Choosing moments to bound the energy of octadecanonaene in the Pariser–Parr–Pople model

The molecule is C₁₈H₂₀, with the SMILES C=CC=CC=CC=CC=CC=CC=CC=CC=C. Its 18 carbons, numbered in that order, have one π orbital each, and the 17 bonds are 1–2–…–18. The Hamiltonian is H = −t Σ hᵢⱼ + U Σ nᵢ↑nᵢ↓ + Σ Vᵢⱼ(nᵢ − 1)(nⱼ − 1), where hᵢⱼ = Σσ (c†ᵢσ cⱼσ + h.c.) hops along a bond. Here t = 2.4 eV and U = 8 eV. The geometry is idealized as flat, with bonds of 1.4 Å and 120° angles; 1–2–3–4, 2–3–4–5, 3–4–5–6, 4–5–6–7, 5–6–7–8, 6–7–8–9, 7–8–9–10, 8–9–10–11, 9–10–11–12, 10–11–12–13, 11–12–13–14, 12–13–14–15, 13–14–15–16, 14–15–16–17 and 15–16–17–18 are trans. The last sum has each pair of atoms once. At r Å apart, Vᵢⱼ is the screened form U/(2√(1 + 0.6117r²)) rounded to 0.01 eV, which at the shortest distances gives 2.70 eV at 1.40 Å, 1.87 eV at 2.42 Å and 1.31 eV at 3.70 Å.

E₀ is the lowest energy of this finite lattice model with 18 π electrons. Which of 10 families of constraints raise a lower bound on it most cheaply?

Bounds are rounded outwards (lower ones down, upper ones up). Unless stated otherwise, gaps and percentages come from the printed numbers.

The Hückel levels are ±4.7345, ±4.5399, ±4.2215, ±3.7879, ±3.2510, ±2.6254, ±1.9281, ±1.1783 and ±0.3964 eV, so 18 free electrons close a shell below a gap of 0.7928 eV, at a total of −53.33 eV. With the interaction, the best determinant found, which breaks spin symmetry with |n↑ − n↓| up to 0.64, gives E₀ ≤ −29.8323 eV, and a matrix-product state of bond dimension 200 gives E₀ ≤ −33.1406 eV. Their difference, 3.3083 eV, serves as the correlation energy.

A ground state makes the matrix ⟨A†B⟩ positive semidefinite for A, B in any list of operators, and has ⟨A†(Σnᵢ − 18)⟩ = 0, so the least ⟨H⟩ under these conditions is a lower bound. The first list has 1, cᵢσ, nᵢ, nᵢ↑nᵢ↓, cᵢ↑cᵢ↓, the spins Sᵢ and their adjoints. Averaging over spin rotations, particle–hole conjugation and the twofold symmetry of H leaves 378 unknown moments, and the bound is −53.3260 eV, which up to rounding is no better than dropping the interaction. No state has the optimal moments found. They make atom 2 empty, single and double with probabilities p₀ = 0.000, p₁ = 1.000 and p₂ = 0.000, for which Cauchy–Schwarz limits √(⟨h₁₂⟩² + ⟨h₂₃⟩²) to √(8p₁)(√p₀ + √p₂) = 0.00, yet they have √(1.704² + 1.013²) = 1.98.

At atom 2 the equations of motion are
  [c₂↑, H] = −2.4c₁↑ − 2.4c₃↑ + 8n₂↓c₂↑ + φc₂↑,
  [n₂↓c₂↑, H] = 8n₂↓c₂↑ + φn₂↓c₂↑ − 2.4(n₂↓c₁↑ − S⁻₂c₁↓ + c†₁↓c₂↑c₂↓) − 2.4(n₂↓c₃↑ − S⁻₂c₃↓ + c†₃↓c₂↑c₂↓),
where φ = 2.7(n₁ − 1) + 2.7(n₃ − 1) + 1.87(n₄ − 1) + 1.31(n₅ − 1) + … is the potential of the other atoms.
They suggest some of these 10 candidates, each taken together with adjoints, spin-rotated images and i ↔ j:
- Hubbard operators: nᵢ↓cᵢ↑ on the 18 atoms
- bond hops: c†ᵢσ cⱼσ′ on the 17 bonds
- bond pairs: cᵢσ cⱼσ′ on the 17 bonds
- spin-dressed electrons: Sᶻᵢcⱼ↑ + S⁻ᵢcⱼ↓ on the 17 bonds
- pair-dressed holes: c†ⱼ↓cᵢ↑cᵢ↓ on the 17 bonds
- spin twists: Sᵢ×Sⱼ on the 17 bonds
- distant spin dressings: Sᶻᵢcₖ↑ + S⁻ᵢcₖ↓ on the 16 pairs i, k two bonds apart
- distant hops: c†ᵢσ cₖσ′ on the 16 pairs i, k two bonds apart
- four-site density matrices: ρ ⪰ 0 on the 15 connected sets of four
- stationarity conditions: ⟨[H, A†B]⟩ = 0, true of any eigenstate, for A and B of the form cᵢ↑ or nᵢ↓cᵢ↑

Each round tries every candidate left. The table gives the share of the remaining gap that it closes, and in brackets the moments that it adds. Of those that close at least 2% and a third of the round's largest share, the best per added moment is kept. A row ends when its family is kept, and too large means over 3500 moments. We stop after six rounds. Figures for sets whose bounds aren't printed use unrounded values.

candidate | round 1 | round 2 | round 3 | round 4 | round 5 | round 6
Hubbard operators | 80% (117)
bond hops | 88% (416) | 42% (416)
bond pairs | 47% (144) | 0% (144) | 0.4% (128) | 9% (128)
spin-dressed electrons | 0% (281) | 30% (408) | 40% (400)
pair-dressed holes | 45% (264) | 5% (400) | 22% (384) | 14% (640) | 6% (640) | 15% (850)
spin twists | 0% (72) | 0% (72) | 0.3% (208) | 2% (192) | 3% (192) | 1% (192)
distant spin dressings | 0% (257) | 20% (385) | 19% (385) | 17% (609) | 17% (609)
distant hops | 0% (521) | 0% (505) | 24% (473) | 15% (458) | 11% (442) | 16% (421)
four-site density matrices | too large | too large | too large | too large | too large | too large
stationarity conditions | 0% (153) | 0% (153) | 0% (153) | 0% (153) | 0% (153) | 0% (153)

round | added | moments | largest block | seconds for the kept set | E₀ ≥ | gap/correlation energy
1 | Hubbard operators | 495 | 18 | 0.09 | −37.2147 | 123%
2 | bond hops | 911 | 19 | 0.5 | −35.5232 | 72%
3 | spin-dressed electrons | 1311 | 35 | 1 | −34.5672 | 43%
4 | bond pairs | 1439 | 35 | 1.3 | −34.4438 | 39%
5 | distant spin dressings | 2048 | 51 | 3.3 | −34.2222 | 33%
6 | distant hops | 2469 | 51 | 5.0 | −34.0526 | 28%

The spin-dressed electrons work together with the Hubbard operators: they raise the bound by under 0.001 eV in round 1, but by 1.206 eV in round 2. Once the Hubbard operators are in, the gain from bond hops falls from 17.790 eV to 1.6915 eV. Leaving one family out of the final set multiplies its gap by 1.35 (Hubbard operators), 2.6 (bond hops), 1.53 (spin-dressed electrons), 1.04 (bond pairs), 1.27 (distant spin dressings) and 1.19 (distant hops).

Here are some uncertified moments of the optima found, beside the symmetry-averaged trial state's. Some spin correlations are left out.

moment | round 1 | round 2 | round 6 | trial state
⟨n₁↑n₁↓⟩ | 0.098 | 0.114 | 0.118 | 0.125
⟨n₂↑n₂↓⟩ | 0.154 | 0.147 | 0.154 | 0.158
⟨n₃↑n₃↓⟩ | 0.134 | 0.133 | 0.146 | 0.153
⟨n₄↑n₄↓⟩ | 0.143 | 0.143 | 0.152 | 0.159
⟨n₅↑n₅↓⟩ | 0.138 | 0.136 | 0.149 | 0.157
⟨n₆↑n₆↓⟩ | 0.141 | 0.141 | 0.150 | 0.159
⟨n₇↑n₇↓⟩ | 0.140 | 0.138 | 0.149 | 0.158
⟨h₁₂⟩ | 1.452 | 1.457 | 1.478 | 1.552
⟨h₂₃⟩ | 1.077 | 1.025 | 0.961 | 0.873
⟨h₃₄⟩ | 1.232 | 1.266 | 1.303 | 1.378
⟨h₄₅⟩ | 1.159 | 1.135 | 1.057 | 0.960
⟨h₅₆⟩ | 1.196 | 1.213 | 1.246 | 1.332
⟨h₆₇⟩ | 1.176 | 1.165 | 1.094 | 0.991
⟨h₇₈⟩ | 1.188 | 1.196 | 1.224 | 1.313
⟨S₁·S₂⟩ | – | – | −0.412 | −0.442
⟨S₂·S₃⟩ | – | – | −0.189 | −0.146
⟨S₃·S₄⟩ | – | – | −0.330 | −0.348
⟨S₄·S₅⟩ | – | – | −0.227 | −0.174
⟨S₅·S₆⟩ | – | – | −0.309 | −0.326
⟨S₆·S₇⟩ | – | – | −0.242 | −0.186

With the multipliers checked in interval arithmetic, the families kept give −34.0526 ≤ E₀ ≤ −33.1406 eV. For the plain Hubbard model on the same graph, in units of t, here is the bracket with the first list and Hubbard operators, and the share of it that one more family closes. Families that would need 1800 moments or more in the original model are left out.

model | Hubbard, U = 1t | Hubbard, U = 2t | Hubbard, U = 4t
E₀ ≤ | −18.071 | −14.653 | −9.965
E₀ ≥ | −18.426 | −15.593 | −11.639
bond hops | 0.1% | 4% | 8%
bond pairs | 0% | 0% | 0%
spin-dressed electrons | 48% | 52% | 51%
pair-dressed holes | 9% | 8% | 7%
spin twists | 0% | 0% | 0%
distant spin dressings | 40% | 34% | 28%
distant hops | 0% | 0% | 0%
stationarity conditions | 0% | 0% | 0%